A sum of squares for a Heisenberg magnet on a graph of seven sites and twelve bonds

Site i has spin sᵢ and spin vector Sᵢ (ħ = 1). Enclose the lowest eigenvalue E₀ of
  (a) H = S₁·S₂ + S₁·S₃ + S₂·S₃ + S₂·S₄ + S₂·S₅ + S₂·S₆ + S₃·S₅ + S₃·S₆ + S₃·S₇ + S₄·S₆ + S₅·S₆ + S₆·S₇, with all spins 1/2
  (b) H = 2S₁·S₂ + 2S₁·S₃ + S₂·S₃ + 2S₂·S₄ + 2S₂·S₅ + S₂·S₆ + 2S₃·S₅ + S₃·S₆ + 2S₃·S₇ + 2S₄·S₆ + 2S₅·S₆ + 2S₆·S₇, with all spins 1/2

Bounds are rounded outwards (lower ones down, upper ones up). Percentages come from the rounded numbers as printed.

(a) The aim is to write the energy as a constant plus squares A†A, whose means cannot be negative. Write [i j] for 4Sᵢ·Sⱼ. For spins ½, [i j]² = 3 − 2[i j] and [i j][j k] + [j k][i j] = 2[i k]. H is unchanged by the site permutations (1 4 7)(2 6 3) and (1 4)(3 6). Average the ground state over the group that these generate, and write ≃ between operators that then have equal means. Let K = 4H ≃ 6[1 2] + 3[2 3] + 3[2 5], and take
  A₁ = 16 + 4[1 3] + 2[2 3] + 3[3 5] + 2[3 6] + 5[3 7]
    A₁² = 430 + 96[1 3] + 56[2 3] + 78[3 5] + 56[3 6] + 110[3 7] + 16[1 2] + 24[1 5] + 16[1 6] + 40[1 7] + 12[2 5] + 8[2 6] + 20[2 7] + 12[5 6] + 30[5 7] + 20[6 7] ≃ 430 + 242[1 2] + 120[2 3] + 102[2 5] + 54[1 5] + 36[1 6] + 40[1 4]
  A₂ = 2 + [2 5] − [2 7] − 2[5 7]
    A₂² = 22 + 6[2 5] − 10[2 7] − 18[5 7] ≃ 22 + 6[2 5] − 10[1 6] − 18[1 5]
Let W = A₁² + 3A₂², and compare it with the energy term by term:
operator | coefficient in W | in 40K
[1 2] | 242 | 240
[2 3] | 120 | 120
[2 5] | 102 + 3·6 = 120 | 120
[1 5] | 54 + 3·(−18) = 0 | 0
[1 6] | 36 + 3·(−10) = 6 | 0
[1 4] | 40 | 0
1 | 430 + 3·22 = 496 | 0
So 40K ≃ W − 496 − 2[1 2] − 6[1 6] − 40[1 4]. As ⟨W⟩ ≥ 0 and each bracket is −3 or 1, 4E₀ ≥ (−496 − 2 − 6 − 40)/40 = −68/5 = −13.6.

For an upper bound, take a − b − c + d, where a = (1,2)(3,5)(6,7), b = (1,2)(3,7)(4,6), c = (1,3)(2,5)(4,6), d = (2,4)(3,7)(5,6) are products of singlets (↑↓ − ↓↑)/√2, with the free spin up. Between two of them, Sᵢ·Sⱼ is −3/4 or 3/4 times the overlap if their bonds link i to j in an odd or even number of steps, and otherwise 0. So
  ⟨a|H|a⟩ = (3/4)(−1 − 1 − 1) = −9/4
  ⟨a|b⟩ = −1/4, ⟨a|H|b⟩ = (−3/16)(−1 − 1 + 1 − 1 − 1 − 1 − 1) = 15/16
  ⟨a|c⟩ = −1/4, ⟨a|H|c⟩ = (−3/16)(−1 − 1 + 1 − 1 − 1 − 1 − 1) = 15/16
  ⟨a|d⟩ = 1/4, ⟨a|H|d⟩ = (3/16)(−1 − 1 − 1 + 1 − 1 − 1 − 1) = −15/16
  ⟨b|H|b⟩ = (3/4)(−1 − 1 − 1) = −9/4
  ⟨b|c⟩ = 1/4, ⟨b|H|c⟩ = (3/16)(−1 − 1 + 1 − 1 − 1 − 1 − 1) = −15/16
  ⟨b|d⟩ = −1/4, ⟨b|H|d⟩ = (−3/16)(−1 − 1 − 1 + 1 − 1 − 1 − 1) = 15/16
  ⟨c|H|c⟩ = (3/4)(−1 − 1 − 1) = −9/4
  ⟨c|d⟩ = −1/4, ⟨c|H|d⟩ = (−3/16)(−1 − 1 − 1 + 1 − 1 − 1 − 1) = 15/16
  ⟨d|H|d⟩ = (3/4)(−1 − 1 − 1) = −9/4
and ⟨H⟩ = [−9/4 − 2·(15/16) − 2·(15/16) + 2·(−15/16) − 9/4 + 2·(−15/16) − 2·(15/16) − 9/4 − 2·(15/16) − 9/4]/[1 − 2·(−1/4) − 2·(−1/4) + 2·(1/4) + 1 + 2·(1/4) − 2·(−1/4) + 1 − 2·(−1/4) + 1] = −81/28 ≤ −2.8928.

Hence −3.4 ≤ E₀ ≤ −2.8928, a gap of 18% of the trial energy's depth below the spectrum's mean (at 0). Numerically (uncertified) E₀ ≈ −3.0708, so the lower bound has 65% of the slack.

(b) Average as before. Let K = 4H ≃ 12[1 2] + 3[2 3] + 6[2 5], and take
  A₁ = 1 − 3[1 4] − 2[3 4]
    A₁² = 40 − 24[1 4] − 12[3 4] + 12[1 3] ≃ 40 − 24[1 4] − 12[1 6] + 12[1 2]
  A₂ = 9 + 2[1 3] + 2[3 5] + [3 6] + 2[3 7]
    A₂² = 120 + 28[1 3] + 28[3 5] + 16[3 6] + 28[3 7] + 8[1 5] + 4[1 6] + 8[1 7] + 4[5 6] + 8[5 7] + 4[6 7] ≃ 120 + 60[1 2] + 32[2 5] + 16[2 3] + 16[1 5] + 4[1 6] + 8[1 4]
Let W = A₁² + 3A₂²:
operator | in W | in 16K
[1 2] | 12 + 3·60 = 192 | 192
[2 3] | 3·16 = 48 | 48
[2 5] | 3·32 = 96 | 96
[1 4] | −24 + 3·8 = 0 | 0
[1 6] | −12 + 3·4 = 0 | 0
[1 5] | 3·16 = 48 | 0
1 | 40 + 3·120 = 400 | 0
So 16K ≃ W − 400 − 48[1 5]. Thus 4E₀ ≥ (−400 − 48)/16 = −28.

For an upper bound, take −a − b + c + d, where a = (1,2)(3,5)(4,6), b = (1,2)(3,7)(5,6), c = (1,3)(2,4)(6,7), d = (2,5)(3,7)(4,6). So
  ⟨a|H|a⟩ = (3/4)(−2 − 2 − 2) = −9/2
  ⟨a|b⟩ = 1/4, ⟨a|H|b⟩ = (3/16)(−2 − 2 + 1 − 2 − 2 − 2 − 2) = −33/16
  ⟨a|c⟩ = −1/8, ⟨a|H|c⟩ = (−3/32)(−2 − 2 + 1 − 2 − 2 + 1 − 2 + 1 − 2 − 2 − 2 − 2) = 45/32
  ⟨a|d⟩ = −1/4, ⟨a|H|d⟩ = (−3/16)(−2 − 2 + 1 − 2 − 2 − 2 − 2) = 33/16
  ⟨b|H|b⟩ = (3/4)(−2 − 2 − 2) = −9/2
  ⟨b|c⟩ = −1/8, ⟨b|H|c⟩ = (−3/32)(−2 − 2 + 1 − 2 − 2 + 1 − 2 + 1 − 2 − 2 − 2 − 2) = 45/32
  ⟨b|d⟩ = −1/4, ⟨b|H|d⟩ = (−3/16)(−2 − 2 − 2 + 1 − 2 − 2 − 2) = 33/16
  ⟨c|H|c⟩ = (3/4)(−2 − 2 − 2) = −9/2
  ⟨c|d⟩ = 1/8, ⟨c|H|d⟩ = (3/32)(−2 − 2 + 1 − 2 − 2 + 1 − 2 + 1 − 2 − 2 − 2 − 2) = −45/32
  ⟨d|H|d⟩ = (3/4)(−2 − 2 − 2) = −9/2
and ⟨H⟩ = [−9/2 + 2·(−33/16) − 2·(45/32) − 2·(33/16) − 9/2 − 2·(45/32) − 2·(33/16) − 9/2 + 2·(−45/32) − 9/2]/[1 + 2·(1/4) − 2·(−1/8) − 2·(−1/4) + 1 − 2·(−1/8) − 2·(−1/4) + 1 + 2·(1/8) + 1] = −6.21.

Hence −7 ≤ E₀ ≤ −6.21, a gap of 13% of the trial energy's depth below the spectrum's mean (at 0). Numerically E₀ ≈ −6.6600, so the upper bound has 57% of the slack.